Moment hierarchy for the spin-1/2 XY model in a field on a four-coordinated tetragonal net, J = (1, 0.5), h = 1

Spins 1/2 with Pauli matrices X, Y, Z sit on an infinite four-coordinated tetragonal net. Its 3D cell has four sites (A1 to A4), and A4(0,0,1) is A4 shifted by (0,0,1) cells. Each cell's eight bonds form two symmetry classes:
class 1, J₁ = 1: A1–A4, A1–A4(0,0,1), A2–A3, A2–A3(0,0,1) (making chains)
class 2, J₂ = 0.5: A1–A2, A1–A3(0,−1,−1), A2–A4(1,0,1), A3–A4(1,1,0) (making chains)
H = Σ J (XᵢXⱼ + YᵢYⱼ) − h Σ Zᵢ counts each bond once, with h = 1. Bound the ground-state energy per site, e.

Bounds and proved ranges are rounded outwards (lower ends down, upper ends up). Gaps and percentages come from the printed numbers.

Let t₁, t₂ be the means of ⟨XX + YY⟩ over each class and m that of ⟨Z⟩ over the sites. Then e = t₁ + 0.5 t₂ − m. Averaged over spin rotations about z, a bond has ⟨XX⟩ = ⟨YY⟩ = t/2. Squares give a first bound. Products are symmetrized, so that anticommuting strings cancel, and a string outside H is bounded by ±1.
Call A1 site 0 and A4, A4(0,0,1), A2, A3(0,−1,−1) sites 1 to 4, with T₁ = X₀X₁+X₀X₂+Y₀Y₁+Y₀Y₂, T₂ = X₀X₃+X₀X₄+Y₀Y₃+Y₀Y₄ and T₃ = Z₀. For V = −2.6 − 0.5 T₁ − 0.25 T₂ + T₃,
  0 ≤ V² = 6.76 + 2.6 T₁ + 1.3 T₂ − 5.2 T₃ + 0.25 T₁² + 0.25 T₁T₂ − T₁T₃ + 0.0625 T₂² − 0.5 T₂T₃ + T₃².
On average T₁ = 2t₁, T₂ = 2t₂, T₃ = m, T₁² ≤ 12, T₁T₂ ≤ 8, T₁T₃ = 0, T₂² ≤ 12, T₂T₃ = 0 and T₃² = 1, so 5.2 t₁ + 2.6 t₂ − 5.2 m ≥ −13.51.
Multiplying by 5/26 gives e ≥ −2.5981.

Any state bounds e from above. These repeat a unit along the given cell vectors, perhaps with commuting or disjoint gates on top, so that interval arithmetic can evaluate them on the infinite lattice.
optimized unit | repeated by | e ≤
eight unentangled spins | (1,1,0) (1,−1,−1) (0,0,1) | −1.6666
eight spins with 16 commuting gates exp(−iθSᶻSᶻ), one a bond, in local axes | (1,1,0) (1,−1,−1) (0,0,1) | −1.7774
two 12-site clusters | (1,1,0) (1,−1,−1) (0,0,3) | −1.7561
one 16-site cluster joined by four 4-site gates | (1,1,0) (1,−1,−1) (0,0,2) | −1.7781

The matrix ⟨P†Q⟩ over any list of operators is positive semidefinite in every state. A ground state averaged over symmetries keeps its energy, so entries can be equated under translations and 8 point operations, and many vanish or coincide by spin symmetries and time reversal. Optimizing over the remaining entries, or moments, is a semidefinite program, whose dual certificate is verified in interval arithmetic. The list is centred on A1, with 1 included, and reach is the sum of an operator's sites' distances from the centre, in bonds. For example, with A1, A4, A2, A4(0,0,1) as sites 0 to 3, the matrix's real part includes
P \ Q | X₀ | X₁ | X₂ | iZ₀Y₂ | iZ₀Y₃
X₀ | 1 | (1/2)t₁ | (1/2)t₂ | (1/2)t₂ | (1/2)t₁
X₁ | (1/2)t₁ | 1 | ⟨X₁X₂⟩ | 0 | 0
X₂ | (1/2)t₂ | ⟨X₁X₂⟩ | 1 | −⟨Z₀Z₂⟩ | 0
iZ₀Y₂ | (1/2)t₂ | 0 | −⟨Z₀Z₂⟩ | 1 | ⟨Y₂Y₃⟩
iZ₀Y₃ | (1/2)t₁ | 0 | 0 | ⟨Y₂Y₃⟩ | 1

rung | operators added (how many) | moments | e ≥ | relative gap to −1.7781 | uncertified t₁, t₂, m | seconds
1 | X, Y, Z to reach 1 (15); H's own bond strings to reach 1 (8) | 19 | −2.1834 | 23% | −1.33, −1.24, 0.23 | <0.1
2 | X, Y, Z to reach 2 (51); H's own bond strings to reach 3 (32) | 225 | −2.1834 | 23% | −1.33, −1.24, 0.23 | <0.1
3 | other Pauli strings on bonds to reach 1 (28) | 305 | −1.9239 | 8.2% | −1.17, −0.99, 0.26 | 0.1
4 | products of spins two steps apart to reach 2 (162) | 1011 | −1.8609 | 4.7% | −1.15, −0.93, 0.25 | 1
5 | three-spin products to reach 2 (162) | 1156 | −1.8547 | 4.3% | −1.14, −0.93, 0.25 | 2
6 | X, Y, Z to reach 3 (141); other Pauli strings on bonds to reach 3 (112) | 3996 | −1.8313 | 3.0% | −1.11, −0.92, 0.27 | 17
Three-spin products live on connected triples.

Starting from rung 5's −1.8547, each group of operators is either dropped or extended by one shell, and the extensions' gains were used to choose rung 6:
operators | e ≥ if dropped | next reach (how many) | moments | e ≥ if extended
X, Y, Z | −1.8561 | 3 (141) | 2934 | −1.8388
H's own bond strings | −1.8556 | 5 (104) | 2911 | −1.8496
other Pauli strings on bonds | −1.8559 | 3 (112) | 2512 | −1.8499
products of spins two steps apart | −1.8937 | not run | – | –
three-spin products | −1.8609 | not run | – | –
Dropping products of spins two steps apart costs most, 0.039 or 51% of that rung's gap. Of the extensions that were run, that of X, Y, Z gains most, 0.0159 or 21% of that rung's gap. Adding other Pauli strings on bonds gained 0.2595 at first, but only 0.0012 of that is lost by dropping them now.

Rung 6 raises the −2.5981 worked out above to −1.8313, with a separate certificate that isn't printed. So −1.8313 ≤ e ≤ −1.7781, which is 0.1115 to 0.1647 below the unentangled state's −1.6666. Diagonalizing 16 sites with periods (1,1,0) (1,−1,−1) (0,0,2) gives an uncertified −1.8472, which the lower bound rules out for the infinite lattice. Minimizing and maximizing a mean under rung 5 and e ≤ −1.7781 bounds it too.
symmetry-averaged mean | rung 6, uncertified | best trial state | proved range
t₁ | −1.105 | −1.074 | −1.293 to −0.891
t₂ | −0.919 | −0.848 | −1.148 to −0.606
m | 0.267 | 0.280 | 0.051 to 0.466
XX on A1–A1(0,0,1) (2 steps) | 0.452 | not run | 0.293 to 0.568
XX on A1–A3 (2 steps) | 0.424 | not run | 0.258 to 0.531
XX on A1–A2(0,0,−1) (3 steps) | −0.421 | not run | −0.647 to −0.081
XX on A1–A4(0,0,−1) (3 steps) | −0.428 | not run | not run
XX on A1–A4(1,0,0) (4 steps) | 0.424 | not run | not run

At other values of h, rung 5 and a state with commuting gates, its repeating unit and angles chosen afresh for each row, give these bounds, beside the rung's uncertified means:
h | e ≥ | e ≤ | relative gap | t₁ | t₂ | m | XX on A1–A1(0,0,1)
0.25 | −1.7397 | −1.6495 | 5.5% | −1.24 | −0.98 | 0.06 | 0.48
0.5 | −1.7619 | −1.6748 | 5.2% | −1.22 | −0.97 | 0.12 | 0.48
0.75 | −1.8000 | −1.7173 | 4.8% | −1.18 | −0.96 | 0.18 | 0.47
1.25 | −1.9269 | −1.8558 | 3.8% | −1.07 | −0.89 | 0.33 | 0.45
1.5 | −2.0177 | −1.9534 | 3.3% | −0.99 | −0.84 | 0.40 | 0.43
2 | −2.2585 | −2.2095 | 2.2% | −0.78 | −0.70 | 0.56 | 0.36